Two protons and two neutrons in the 0d5/2 shell with a quadrupole force: bounds on the lowest I = 0, T = 0 level

Two protons and two neutrons occupy one j = 5/2 orbit, a finite basis of 12 states. In MeV,
H = −n₀ − 0.66 n₁ − 0.1 n₂ + 0.41 n₃ + 0.5 n₄ − 0.36 n₅,
where n_J counts the pairs of angular momentum J = 0, …, 5 (isospin 1 for even J, 0 for odd). The pair energies are those of a pure quadrupole–quadrupole attraction, rounded. Bound E, the lowest of the two levels with total spin I = 0 and isospin T = 0.

Bounds are rounded outwards (lower ones down, upper ones up), and the certificate's collected terms down. Gaps and percentages come from the printed numbers.

⟨H⟩ depends only on the mean n_J ≥ 0, so minimizing it under any conditions that every state obeys bounds E from below. There are 4·3/2 = 6 pairs, so E ≥ 6·(−1) = −6. Written as a sum over pairs, T² fixes Y = n₀ + n₂ + n₄ at T(T + 1)/2 + 3·4·2/8 = 3. Likewise I² fixes X = 2 n₁ + 6 n₂ + 12 n₃ + 20 n₄ + 30 n₅ at I(I + 1) + 4·2·j(j + 1) = 70. These sum rules give −4.30, at n₀ = 3, n₁ = 5/7 and n₅ = 16/7.

The square of the rank-k multipole operator (k = 2, …, 5) can't be negative. Recoupled into pairs, it is G_k = 4 + 2 Σ R_k(J) n_J ≥ 0, with R_k(J) = −6(−1)^J{5/2 5/2 J; 5/2 5/2 k} (a 6j symbol). The isovector one (k ≥ 1) is G′_k = 12 + 2 (Σ_(J even) − 3 Σ_(J odd)) R_k(J) n_J ≥ 0. The SO(5) quasi-spin Casimir gives n₀ = [(4 − v)(14 − v)/4 + t(t + 1)]/6 at seniority v and reduced isospin t. State counting allows (v, t) = (0, 0) and (4, 0), with n₀ = 7/3 and 0, so n₀ ≤ 7/3.

Of these 10 inequalities the minimum violates three. Each step imposes the violated one that raises the bound most. Bounds come from the unrounded minima.
1. G₃ = 4 − (210 n₀ + 66 n₁ − 87 n₂ − 79 n₃ + 95 n₄ − 25 n₅)/105 is −40/21 there. Imposing G₃ ≥ 0 gives E ≥ −3.70, at n₀ ≈ 2.279, n₁ ≈ 0.8687, n₂ ≈ 0.7207 and n₅ ≈ 2.131. In its place, n₀ ≤ 7/3 would give −3.74 and G₅ (which was −0.97) would give −3.88.
Now all 10 hold. For a certificate, subtract the conditions with rounded multipliers, collect terms, and give all 6 pairs the lowest coefficient:
H ≥ H − 0.316 G₃ − 0.0955 (Y − 3) − 0.000927 (X − 70)
≥ −0.913 − 0.464 n₀ − 0.464 n₁ − 0.463 n₂ + 0.161 n₃ + 0.671 n₄ − 0.464 n₅
≥ −0.913 − 6·0.464 ≥ −3.70.
Leaving out one group at a time, the linear program falls to −3.74 without the odd-rank G_k, and can spare seniority, the G′_k or the even-rank G_k.

Trial states in this sector bound E from above. The one of seniority 0, with n_J ≈ 2.33, 0.43, 0.24, 1.00, 0.43, 1.57, gives E ≤ −2.58. The best I = 0, T = 0 vector in 29 determinants (8 ms), with n_J ≈ 1.97, 0.86, 0.99, 0.14, 0.04, 2.00, gives E ≤ −3.2790. (A state of greatest G₂ does as well, to two decimals.) The best vector's excess of 0.4210 MeV over −3.70 comes from the certificate's terms (multiplier times value in the unrounded state), led by 0.316·0.890 for G₃ (67%), 0.625·0.143 for n₃ (21%) and 1.135·0.0373 for n₄ (10%). The other 2% is rounding and smaller terms.

For O of the form a†a†a† (T1) or a†a†a (T2), the three-body terms of O†O + OO† ≥ 0 cancel, which leaves 25 matrix conditions on the n_J, of size ≤ 6. Step 1 violates nine, above all T2 at rank 1/2 and isospin 1/2. That one implies −82 n₀ − 94 n₁ + 181 n₂ + 236 n₃ − 54 n₄ + 28 n₅ ≥ 0, where step 1 has −78, and this cut alone gives −3.43. With all 25, a minimum (uncertified) has n_J ≈ 2.12, 0.77, 0.82, 0.25, 0.06, 1.98.
conditions | E ≥ | gap | time
sum rules | −4.30 | 30% | <1 ms
linear program | −3.70 | 12% | <1 ms
+ T1 | −3.70 | 12% | 10 ms
+ T2 | −3.2862 | 0.21% | 30 ms
Gaps to the upper bound are shares of the 3.4404 MeV of binding below 0.1614, the mean energy of all T = 0 states. So −3.2862 ≤ E ≤ −3.2790 MeV, with the lower bound from the T2 row, whose own certificate isn't printed.

Adding ⟨H⟩ ≤ −3.27 and extremizing each n_J encloses its mean in the true lowest state.
J | linear program | + T1, T2
0 | 1.77 to 2.34 | 1.77 to 2.16
1 | 0.63 to 1.12 | 0.75 to 0.98
2 | 0.52 to 1.23 | 0.74 to 1.23
3 | 0.00 to 0.42 | 0.00 to 0.30
4 | 0.00 to 0.38 | 0.00 to 0.10
5 | 1.88 to 2.14 | 1.95 to 2.03
An average state of this isospin has n₀ = 0.2, so the lowest one has at least 8.8 times as many J = 0 pairs.